Lowest energy at 8 flux quanta per cell in a rectangular lattice with plane group p2mm

A spinless charge in the infinite plane has H = (−i∇ − A)² + V, with

V = −0.4 C₁ + 0.2 C₂
C₁ = cos x
C₂ = cos 2x cos y

The coordinates are the phases bᵢ·r of the cell's reciprocal basis, so ∇² = ∂x² + 1.5∂y², with energies in units of ħ²b₁²/2m. Reciprocal vectors G = (h, j) have integer entries, and |G|² = h² + 1.5j². Lengths are in units of 1/b₁. The field B = curl A is uniform, and B times the cell's area is 2π × 8. Bound the bottom E₀ of the spectrum.

Bounds are rounded outwards (lower ones down, upper ones up) unless marked ≈, and the factors exp(−X/2) and √(1 − exp(−X)) below are rounded up. Percentages come from the printed numbers.

The cell's area is 4π²/√1.5, so B ≈ 1.5593936, and without V the Landau levels are (2n + 1)B. Term by term, V ≥ v = −(0.4×1 + 0.2×1) = −0.6. Hence E₀ ≥ B + v ≥ 0.959. By the diamagnetic inequality, E₀ is also at least its value with no field, which plane waves put above −0.078. To mix the two, let K = (−i∇ − A)² ≥ B and write H = 0.9K + (0.1K + V). The bracket is at least the bottom of −0.1∇² + V, which plane waves put above −0.300. So E₀ ≥ 0.9B − 0.300 ≥ 1.103, better than either.

Let P project on the lowest Landau level. It turns a wave exp(iG·r) into exp(−X/2) times a unitary, with X = |G|²/2B. These are the waves of V and V²:

wave | G² | sum of coefficients' sizes ≤ | X | exp(−X/2) ≤
C₁ | 1 | 1 | 0.3206 | 0.852
C₂ | 5.5 | 1 | 1.7635 | 0.415
C₃ = cos x cos y | 2.5 | 1 | 0.802 | 0.670
C₄ = cos 2x | 4 | 1 | 1.283 | 0.527
C₅ = cos 2y | 6 | 1 | 1.92 | 0.383
C₆ = cos 3x cos y | 10.5 | 1 | 3.37 | 0.186
C₇ = cos 4x | 16 | 1 | 5.13 | 0.077
C₈ = cos 4x cos 2y | 22 | 1 | 7.05 | 0.030

So ‖PVP‖ ≤ 0.4×0.852 + 0.2×0.415 = 0.4238. Each wave leaks out of the level with amplitude √(1 − exp(−X)), so the squared coupling to higher levels is at most (0.4×0.524 + 0.2×0.911)² ≤ 0.154. It's also at most ‖PV²P‖, and
V² = 0.09 − 0.08 C₃ + 0.08 C₄ + 0.01 C₅ − 0.08 C₆ + 0.01 C₇ + 0.01 C₈
makes that at most 0.09 + 0.08×0.67 + 0.08×0.527 + 0.01×0.383 + 0.08×0.186 + 0.01×0.077 + 0.01×0.03 ≤ 0.206. The two blocks of H are at least B − 0.4238 ≥ 1.1355 and 3B + v ≥ 4.0781. The 2×2 matrix with that diagonal and squared coupling 0.154 gives E₀ ≥ 1.084, which is no improvement. From above, the level's Gaussian state damps each wave by exp(−X). Centred at (0, 1)π, where C₁ ≈ 1.00 and C₂ ≈ −1.00, it gives E₀ ≤ 1.235.

The unitaries for (1, 0) and (0, 1) commute up to exp(±2πi × 1/8), so they reduce to 8×8 clock and shift matrices, times phases exp(iθ₁) and exp(iθ₂). Now let P keep N levels. At each θ, Ritz's method gives an upper bound. Any E < (2N + 1)B + v is a lower one if no eigenvalue falls below it on subtracting [PV²P − (PVP)²]/[(2N + 1)B + v − E] (Schur). The best state's energy is stationary in θ, so a grid of half-spacing δ misses it by at most ½Σ|V(G)|(|h| + |j|)²δ² ≈ 1.10δ², an allowance that the lower bounds include.

N | (2N + 1)B + v | E₀ ≥ | E₀ ≤ | width/(B − E₀) | allowance for θ | time
1 | 4.08 | 1.1935 | 1.2032 | 2.7% | 5.8×10⁻⁵ | 1.7 s
2 | 7.20 | 1.1966 | 1.1993 | 0.75% | 5.8×10⁻⁵ | 1.3 s
4 | 13.43 | 1.19707 | 1.19722 | 0.041% | 5.8×10⁻⁵ | 2.3 s
8 | 25.91 | 1.197087 | 1.197146 | 0.016% | 5.8×10⁻⁵ | 6.6 s

So 1.197087 ≤ E₀ ≤ 1.197146, and the lattice lowers the energy by between 0.362247 and 0.362307. The lowest level's upper bound alone finds 98% of the proved 0.362247. At other fields:

flux quanta | B | E₀ | B − E₀
0 | 0 | [−0.078, −0.077] | [0.077, 0.078]
4 | 0.7797 | [0.481, 0.482] | [0.297, 0.299]
8 | 1.5593936 | [1.197087, 1.197146] | [0.362247, 0.362307]
16 | 3.1188 | [2.673, 2.675] | [0.443, 0.446]